Bounds on the magnetization of the ionic Hubbard model on the plaquette ladder at n = 3/4

Spin-½ electrons move on an infinite one-dimensional lattice with sites A, B, C and D in each cell. Each cell's bonds, with the far end's cell offset in brackets, are of three types:
  α (in plaquettes): A–B, C–D, with t = 1
  β (in plaquettes): A–C, B–D, with t = 1
  γ (between plaquettes): B–A(1), D–C(1), with t = 0.7
Each site has three bonds.

  H = −Σ_bonds t T_ij + Σ_sites [U d_i + ε n_i],

with T_ij = Σ_σ (c†_iσ c_jσ + h.c.), n_i = n_i↑ + n_i↓ and d_i = n_i↑ n_i↓. Here U = 12; ε = 2 on A and D; ε = −2 on B and C. There are n = 3/4 electrons per site, or 3 per cell. Let m be twice the total Sᶻ per site, and e(m) the lowest energy per site at that m. How large can m be in a ground state, with and without a field term −b m?

Bounds are rounded outwards (lower ones down, upper ones up), the lines' intercepts down and trial values Φ up. Percentages come from the printed numbers, and the percentage of saturation is rounded up.

Lower bounds come from Anderson's argument. In a symmetry-averaged state equivalent terms have equal means, so one cell of H − μ Σ n_i − 2bSᶻ has the same mean as any cluster operator h with the same total coefficient for each type of term. That mean is at least the lowest level of h over all particle numbers. The equivalent sites are A ~ D and B ~ C. The coefficients are optimized on the sites A0 B0 D0 A1, and then on A0 B0 C0 D0 A1 B1 C1, there with T_ij and S_i·S_j allowed on further pairs (S_i the spin at i), in 5 s a point. Sites are named by position, so B1 is site B of cell 1. Upper bounds are from matrix-product states of bond dimension up to 56. The gap between the two is given relative to the energy 0.407 that the lowest trial state gains over uncorrelated sites, filled at random so as to minimize just the on-site terms. These have energy −0.500.

At m = 1/12, with sites numbered from 1 as listed, the coefficients on four sites, at μ = 2.478 and b = 0.124, round to
  h = −2 T_12 − 2 T_23 − 1.4 T_24 + 9.881 d_1 + 9.88 d_3 + 4.239 d_4 + 24 d_2 − 0.384 n_1 − 0.384 n_3 − 0.188 n_4 − 8.956 n_2 − 0.262 Sᶻ_1 − 0.262 Sᶻ_3 + 0.028 Sᶻ_4 − 0.496 Sᶻ_2.
With 0, 1, 2, … electrons the lowest levels are about 0.00, −10.22, −11.906, −11.906, −11.65, −7.55, 1.20, 11.58, 28.18. The proved minimum gives e ≥ [−11.9065 + 2.478 × 3 + 0.124 × 1/3]/4 ≥ −1.108.

At m = 7/12, the coefficients on four sites, at μ = 1.88 and b = 0.57, round to
  h = −2 T_12 − 2 T_23 − 1.4 T_24 + 10.78 d_1 + 10.76 d_3 + 2.46 d_4 + 24 d_2 + 0.06 n_1 + 0.06 n_3 + 0.12 n_4 − 7.76 n_2 − 0.91 Sᶻ_1 − 0.91 Sᶻ_3 − 0.46 Sᶻ_4 − 2.28 Sᶻ_2.
The levels are about 0.00, −9.94, −10.502, −10.512, −9.97, −7.13, 3.08, 14.36, 32.96. The proved minimum gives e ≥ [−10.5120 + 1.88 × 3 + 0.57 × 7/3]/4 ≥ −0.886. A separate certificate, not shown, has less rounded coefficients, and its own minimum over all particle numbers gives −0.885.

The table's other lower bounds, including all those on 7 sites, come from separate certificates that are not shown. Unless stated otherwise, what follows uses the better lower bound in each row. Full polarization is m = 3/4. Each certificate holds at every m, as a line of slope b below e(m).
m | lower bound, 4 sites | lower bound, 7 sites | upper bound | gap | the better bound's line
0 | −1.112 | −0.955 | −0.907 | 12% | −0.955
1/12 | −1.108 | −0.955 | −0.907 | 12% | −0.956 + 0.001m
1/4 | −1.061 | −0.952 | −0.907 | 11% | −0.97 + 0.07m
5/12 | −0.973 | −0.912 | −0.861 | 13% | −1.069 + 0.376m
1/2 | −0.929 | −0.879 | −0.833 | 11% | −1.081 + 0.403m
7/12 | −0.885 | −0.841 | −0.803 | 9.3% | −1.135 + 0.504m
3/4 | −0.774 | −0.748 | −0.734 | 3.4% | –
At full polarization any large enough b will do, so no line is listed.

Without a field, no line may lie above a trial energy at the ground state's m. Here the state with m = 0 reaches −0.907, so m ≤ (−0.907 + 1.069)/0.376 ≤ 0.44. That is 59% of saturation at most. By convexity and spin reversal e(0) is the minimum, so full polarization costs at least −0.748 + 0.907 = 0.159 and at most −0.734 + 0.955 = 0.221 per site. To beat the state with m = 1/2, saturation needs b ≥ (−0.748 + 0.833)/0.25 ≥ 0.340.

In a field, m minimizes e − bm. A line a + sm and a trial value Φ of e − bm then require a + (s − b)m ≤ Φ.
  At b = 0.1 the state with m = 1/4 reaches −0.932, so m ≤ (−0.932 + 1.081)/(0.403 − 0.1) ≤ 0.50.
  At b = 0.2 the state with m = 1/4 reaches −0.957, so m ≥ (−0.957 + 0.955)/(0 − 0.2) ≥ 0.01 and m ≤ (−0.957 + 1.135)/(0.504 − 0.2) ≤ 0.59.
  At b = 0.3 the state with m = 5/12 reaches −0.986, so m ≥ (−0.986 + 0.955)/(0 − 0.3) ≥ 0.10 and m ≤ (−0.986 + 1.135)/(0.504 − 0.3) ≤ 0.74.
  At b = 0.4 the state with m = 7/12 reaches −1.036, so m ≥ (−1.036 + 0.955)/(0 − 0.4) ≥ 0.20.

Convexity also brackets the field that holds a given m between chords (lower limits under 0.01 are left out):
  m = 1/12: b ≤ (−0.861 + 0.955)/(1/3) ≤ 0.29
  m = 1/4: b ≤ (−0.734 + 0.952)/0.5 ≤ 0.44
  m = 5/12: b ≤ (−0.734 + 0.912)/(1/3) ≤ 0.54
  m = 1/2: b ≥ (−0.879 + 0.907)/0.25 ≥ 0.11 and b ≤ (−0.734 + 0.879)/0.25 ≤ 0.58
  m = 7/12: b ≥ (−0.841 + 0.907)/(1/3) ≥ 0.19 and b ≤ (−0.734 + 0.841)/(1/6) ≤ 0.65